Three electrons in a double well, in one dimension

Three electrons (ħ = m = 1) move in the continuum on the whole line, in the potential v(x) = −6/cosh²(x + 1.25) − 6/cosh²(x − 1.25). They have the softened Coulomb repulsion w(r) = 0.5/√(r² + 0.25). E is the lowest doublet, and E′ the lowest quartet.

Bounds, including those on v, orbital energies and Onsager's cost, are rounded outwards (lower ones down, upper ones up). Gaps and the percentage recovered come from the printed numbers.

Cutting the line at ±6 with Neumann conditions can only lower E, and v ≥ −0.002 outside. With one, two or three electrons out there, their repulsion dropped and the rest bounded as below, the energy is at least −9.343 − 0.002 = −9.345, −4.850 − 2 × 0.002 = −4.854 or −3 × 0.002 = −0.006. So a lower bound for |x| < 6 holds on the whole line, up to −9.345.

Inside the cuts, orbitals 1 to 5 have energies of at least −4.850, −4.660, −2.788, −1.882, −0.750. Dropping w gives E ≥ −2 × 4.850 − 4.660 = −14.360.

Onsager: w is positive definite, so the three electrons with countercharges 1.3 and 1.3 at −1.25 and 1.25 have energy ≥ 0, self-terms included. In place of their repulsion, v gains 1.3w(|x + 1.25|) + 1.3w(|x − 1.25|), at a cost of ½(3 + 1.3² + 1.3²)w(0) + 1.69w(2.5) ≤ 3.522. The new levels inside the cuts give E ≥ −2 × 3.556 − 3.330 − 3.522 = −13.964, recovering 34% of w's effect (about 1.17).

A preliminary trial state gives E ≤ −13.18. Bazley's inequality w ≥ P[P(w + c)⁻¹P]⁻¹P − c holds for any projection P and shift c > 0. If P keeps the orbital products with energy under the cutoff −13.18 + 3c, all others stay at or above −13.18, and a finite matrix gives the bound. Projected singly, the pairs in the orbitals (1,1,2), even or odd under exchange, would trade means for harmonic means:
pair | number | ⟨w⟩ | 1/⟨1/(w + 0.2)⟩ − 0.2
(1,1) even | 1 | 0.480 | 0.375
(1,2) odd | 1.5 | 0.475 − 0.245 ≈ 0.230 | 0.218
(1,2) even | 0.5 | 0.475 + 0.245 ≈ 0.720 | 0.660
First order is about −14.360 + 0.480 + 1.5 × 0.230 + 0.5 × 0.720 ≈ −13.175. The cutoff −12.58 keeps two doublets and gives −13.248. The best trial state's main configurations in the first eight orbitals have these uncertified weights.
orbitals | energy | in that matrix's lowest state | in the best trial state
(1,1,2) | −2 × 4.850 − 4.660 = −14.360 | 1.0000 | 0.9948
(1,2,3) | −4.850 − 4.660 − 2.788 = −12.298 | left out | 0.0028
(1,1,4) | −2 × 4.850 − 1.882 = −11.582 | left out | 0.0009
(1,2,5) | −4.850 − 4.660 − 0.750 = −10.260 | left out | 0.0006
(2,3,3) | −4.660 − 2 × 2.788 = −10.236 | left out | 0.0004
(1,3,4) | −4.850 − 2.788 − 1.882 = −9.520 | left out | 0.0002
all others | – | under 0.0005 | 0.0003

Rayleigh–Ritz with walls at ±6 gives upper bounds, and gaps are relative to w's effect, 1.17.
c | cutoff | Neumann states | lower | upper | gap | time
0.2 | −12.58 | 2 | −13.248 | −13.173 | 6.4% | 20 ms
0.5 | −11.68 | 6 | −13.220 | −13.179 | 3.5% | 20 ms
1 | −10.18 | 15 | −13.202 | −13.186 | 1.4% | 30 ms
2 | −7.18 | 68 | −13.1929 | −13.1886 | 0.37% | 40 ms
3 | −4.18 | 187 | −13.1909 | −13.1892 | 0.15% | 50 ms
7 | 7.82 | 1584 | −13.18973 | −13.18959 | 0.012% | 1.3 s
With fewer states, Neumann cuts at ±2 give −14.141 inside and −13.582 outside, and walls there give −12.205. Neumann cuts at ±3 give −13.201 inside and −10.036 outside, and walls there give −13.179. Altogether −13.18973 ≤ E ≤ −13.18959.

The same method encloses the other state.
state | bound without w (inside the cuts) | main orbitals and weight | lower | upper | minus E
lowest quartet | −12.298 | (1,2,3), over 99% | −11.362065 | −11.361980 | [1.827525, 1.827750]

Other repulsions give:
w | E | E′ − E
0.05/√(r² + 0.25) | [−14.23978, −14.23977] | [2.03752, 2.03755]
0.125/√(r² + 0.25) | [−14.06300, −14.06295] | [2.00196, 2.00204]
0.25/√(r² + 0.25) | [−13.76999, −13.76986] | [1.94319, 1.94340]
0.75/√(r² + 0.25) | [−12.6192, −12.6163] | [1.71317, 1.71651]